Entropy of a four-state model with exclusions on the square lattice

Each site of the infinite square lattice is in one of the states a, b, c, d. Nearest neighbours may not form the pairs bb, bd, cc, cd or dd, in either order. All allowed configurations have weight 1. Bound κ = lim Z^(1/N), where Z sums these weights on a rectangle of N sites with free boundaries. The entropy per site is ln κ.

Bounds are rounded outwards (lower ones down, upper ones up), and the gaps between them come from the printed numbers.

Let λₙ and μₙ be the growth factors of Z per row on an open strip and on a cylinder, with rows of n sites. Building Z column by column instead uses a matrix S that is symmetric, because the weights are mirror symmetric. Rayleigh's principle for S, with half of a strip as trial vector, gives κ^(n−m) ≥ λₙ/λₘ for odd m < n, and tr Sⁿ gives κⁿ ≤ μₙ for even n (Calkin–Wilf).

Each growth factor is the top eigenvalue of a transfer matrix T. Rows equivalent under spatial symmetry or exchanging b with c form one class. Entry (i, j) sums the weights of all rows of class j that can follow one of class i. Rows that are forbidden, or that nothing can follow, are left out.

Strip of 1, on a, b, d: T = [1 2 1; 1 1 0; 1 0 0] has the characteristic factor x² − 3x + 1, so λ₁ = (3 + √5)/2 ≈ 2.6180.
Strip of 2, on aa, ab, ad, bc: T = [1 4 2 2; 1 3 1 1; 1 2 1 0; 1 2 0 1] has the characteristic factor x² − 6x + 1, so λ₂ = 3 + 2√2 ≈ 5.8284. Closing it changes nothing, so μ₂ = λ₂.
Strip of 3, on aaa, aab, aad, aba, abc, ada, bab, bac, bad, bcb, dad: T = [1 4 2 2 4 1 2 2 4 2 1; 1 3 1 2 3 1 1 1 1 1 0; 1 2 1 2 2 1 0 0 0 0 0; 1 4 2 1 2 0 2 2 4 1 1; 1 3 1 1 2 0 1 1 1 1 0; 1 4 2 0 0 0 2 2 4 0 1; 1 2 0 2 2 1 1 0 0 1 0; 1 2 0 2 2 1 0 1 0 0 0; 1 1 0 2 1 1 0 0 0 0 0; 1 2 0 1 2 0 1 0 0 1 0; 1 0 0 2 0 1 0 0 0 0 0] maps (57, 39, 26, 45, 30, 35, 28, 26, 19, 22, 14) to (752, 510, 346, 590, 400, 463, 370, 346, 251, 290, 182), so 182/14 ≤ λ₃ ≤ 400/30. Numerically, λ₃ ≈ 13.187.
Cylinder of 3, on aaa, aab, aad, abc: T = [1 6 3 6; 1 5 2 4; 1 4 2 2; 1 4 1 3] has the characteristic factor x² − 11x + 1, so μ₃ = (11 + 3√13)/2 ≈ 10.908.
Cylinder of 4, on aaaa, aaab, aaad, aabc, abab, abac, abad, abcb, adad, bcbc: T = [1 8 4 8 4 4 8 8 2 2; 1 7 3 6 3 3 5 5 1 1; 1 6 3 4 2 2 4 2 1 0; 1 6 2 5 2 2 2 4 0 1; 1 6 2 4 3 2 4 4 1 1; 1 6 2 4 2 3 4 2 1 0; 1 5 2 2 2 2 4 1 1 0; 1 5 1 4 2 1 1 4 0 1; 1 4 2 0 2 2 4 0 1 0; 1 4 0 4 2 0 0 4 0 1] has the characteristic factor x³ − 27x² + 11x − 1, so μ₄ ≈ 26.588.

Each eigenvalue lies between a Rayleigh quotient and the largest ratio (Tv)ᵢ/vᵢ of a positive vector (Collatz–Wielandt), and what follows uses those enclosures unrounded, or the exact values. The table takes the best m, and gives the least gap so far in ln κ over the entropy, Δ ≈ 0.815 per site. The time at n = 5 includes finding μ₅.
n | m | κ ≥ | κ ≤ | gap/Δ | time
2 | 1 | 2.2262 | 2.4143 | 10% | <0.01 s
3 | 1 | 2.2443 | – | 9.0% | <0.01 s
4 | 3 | 2.2587 | 2.2708 | 0.66% | <0.01 s
5 | 3 | 2.2589 | – | 0.64% | 0.01 s
6 | 5 | 2.2591 | 2.2606 | 0.081% | 0.05 s
7 | 5 | 2.2591 | – | 0.081% | 0.04 s
8 | 7 | 2.25915 | 2.25936 | 0.011% | 1 s
9 | 7 | 2.25915 | – | 0.011% | 1 s

Parity matters here: λ₃/λ₂ = 2.2625 exceeds κ and μ₃^(1/3) = 2.218 is below κ. The trial vector may also weight the states a, b, c, d along each side of the strip: (5, 4, 4, 3) lifts √(λ₃/λ₁) from 2.24431 to 2.25859, and (12, 9, 9, 7) lifts √(λ₅/λ₃) from 2.25899 to 2.25914.

Altogether 2.25915 ≤ κ ≤ 2.25936, so 0.814988 ≤ ln κ ≤ 0.815082. With activities exp(∓0.02) for state a, μ₈ gives κ ≤ 2.23258 and κ ≤ 2.28661. By convexity, with κ ≥ 2.25915, its share ρ of the sites obeys 0.591 ≤ ρ ≤ 0.605.